Weighted Anderson clusters for the spin-½ Heisenberg ladder with second-neighbour leg bonds

Each cell n ∈ ℤ has spins aₙ and bₙ of length ½ (ħ = 1), and

H = Σₙ [aₙ·aₙ₊₁ + bₙ·bₙ₊₁ + aₙ·bₙ + 0.25 (aₙ·aₙ₊₂ + bₙ·bₙ₊₂)].

Bound the ground-state energy per cell, e, by sharing each coupling among its copies in a finite cluster, equally and then optimally.

Gaps come from the printed, rounded bounds.

If the translates of K add up to H, then e is at least K's lowest level. All bounds are verified and rounded outwards. On the consecutive sites a₁, b₁, a₂, b₂, a₃, b₃ (written a₁…b₃), equal shares give

K = (1/2) (a₁·a₂ + a₂·a₃ + b₁·b₂ + b₂·b₃) + (1/3) (a₁·b₁ + a₂·b₂ + a₃·b₃) + (1/4) (a₁·a₃ + b₁·b₃).

The sectors of K begin at −1.237 for total spin 0 (5 multiplets), −0.923 for 1 (9), −5/24 ≈ −0.208 for 2 (5) and 0.875 for 3 (1). So e ≥ −1.237.

The lowest multiplet has ⟨a₁·b₁⟩ = −0.54, ⟨a₂·b₂⟩ = −0.35 and ⟨a₃·b₃⟩ = −0.54. To first order, moving part of a positive coupling to a copy with a higher mean raises the level. Optimizing and rounding gives

K = 0.5 a₁·a₂ + 0.5 a₂·a₃ + 0.5 b₁·b₂ + 0.5 b₂·b₃ + a₂·b₂ + 0.25 a₁·a₃ + 0.25 b₁·b₃.

The sectors of K begin at −1.125 for total spin 0, −1.050 for 1, −0.718 for 2 and 0.875 for 3. So e ≥ −1.125.

Matrix-product states of bond dimension χ give e ≤ −0.901 (χ = 2), −1.0926 (χ = 4), −1.09799 (χ = 8), −1.09817 (χ = 16) and −1.09820 (χ = 32 to 48). For 11 of the 18 clusters tried, picked by their results, the table has the lower bound with equal shares, that level's total spin, and the bound with optimized shares. A gap is the distance to −1.09820 as a fraction of |e| ≈ 1.09820.

cluster | spins | states | equal shares | total spin | gap | optimized | gap | time
b₁…a₄ | 6 | 64 | −1.125 | 0 | 2.4% | −1.125 | 2.4% | 0.01 s
a₁…a₄ | 7 | 128 | −1.176 | ½ | 7.1% | −1.1060 | 0.71% | 0.04 s
a₁…b₄ | 8 | 256 | −1.216 | 0 | 11% | −1.1024 | 0.38% | 0.1 s
a₁…a₅ | 9 | 512 | −1.161 | ½ | 5.7% | −1.1004 | 0.20% | 0.2 s
a₁…b₅ | 10 | 1024 | −1.180 | 0 | 7.4% | −1.0998 | 0.15% | 0.7 s
a₁…a₆ | 11 | 2048 | −1.145 | ½ | 4.3% | −1.09916 | 0.087% | 1 s
a₁…b₆ | 12 | 4096 | −1.165 | 0 | 6.1% | −1.09895 | 0.068% | 6 s
b₁…a₇ | 12 | 4096 | −1.117 | 0 | 1.7% | −1.09915 | 0.087% | 7 s
a₁…a₇ | 13 | 8192 | −1.136 | ½ | 3.4% | −1.09872 | 0.047% | 8 s
a₁…b₇ | 14 | 16384 | −1.153 | 0 | 5.0% | −1.09856 (unconverged) | 0.033% | 12 s
b₁…a₈ | 14 | 16384 | −1.111 | 1 | 1.2% | −1.09875 (unconverged) | 0.050% | 14 s

So −1.09856 ≤ e ≤ −1.09820. The lower bound comes from the row a₁…b₇, by a separate certificate that is not printed. Optimized, a₁…a₄ already beats the −1.111 of 14 spins with equal shares. On a₁…a₆ optimizing gains 0.04584. With the rest kept equal, reweighting aₙ·aₙ₊₁, bₙ·bₙ₊₁ and aₙ·bₙ alone recovers 98% of the unrounded gain; aₙ·aₙ₊₂ and bₙ·bₙ₊₂ alone, 10% (separate gains need not add up).

On a₁…a₇, the rounded shares below, listed from left to right, prove e ≥ −1.0996. This cluster's −1.09872 in the table above uses the shares before rounding. At the optimum, some state of the lowest level gives all copies of a term one mean. The means are uncertified.

term | copies' means at equal shares | new shares | common mean at the optimum | trial state
aₙ·aₙ₊₁ | −0.44, −0.27, −0.35, −0.31, −0.33, −0.42 | 0.1, 0.25, 0.3, 0.24, 0.11, 0 | −0.322 | −0.318
bₙ·bₙ₊₁ | −0.44, −0.27, −0.35, −0.28, −0.43 | 0.1, 0.25, 0.3, 0.25, 0.1 | −0.322 | −0.318
aₙ·bₙ | −0.54, −0.45, −0.50, −0.48, −0.45, −0.43 | −0.02, 0.21, 0.31, 0.31, 0.21, −0.02 | −0.501 | −0.505
aₙ·aₙ₊₂ | 0.10, 0.07, 0.09, 0.08, 0.15 | 0.05, 0.07, 0.08, 0.05, 0 | 0.092 | 0.085
bₙ·bₙ₊₂ | 0.10, 0.07, 0.07, 0.11 | 0.05, 0.07, 0.08, 0.05 | 0.092 | 0.085

Periodic rings have the uncertified energies per cell −1.0988 for 6 cells (below [−1.09856, −1.09820]), −1.0981 for 7 (above) and −1.098276 for 8 (inside).

With coupling J on aₙ·aₙ₊₂ and bₙ·bₙ₊₂, the cluster a₁…b₃ has these rounded best shares. The upper bounds use χ ≤ 16.

J | equal-share bound | shares of aₙ·aₙ₊₁ | bₙ·bₙ₊₁ | aₙ·bₙ | e ≥ | e ≤
0.125 | −1.280 | 0.5, 0.5 | 0.5, 0.5 | 0, 1, 0 | −1.1875 | −1.123
0.375 | −1.215 | 0.5, 0.5 | 0.5, 0.5 | 0.2, 0.6, 0.2 | −1.183 | −1.081
0.5 | −1.238 | 0.5, 0.5 | 0.5, 0.5 | 1/3, 1/3, 1/3 | −1.238 | −1.078
0.75 | −1.472 | 0.5, 0.5 | 0.5, 0.5 | 0.55, −0.1, 0.55 | −1.367 | −1.121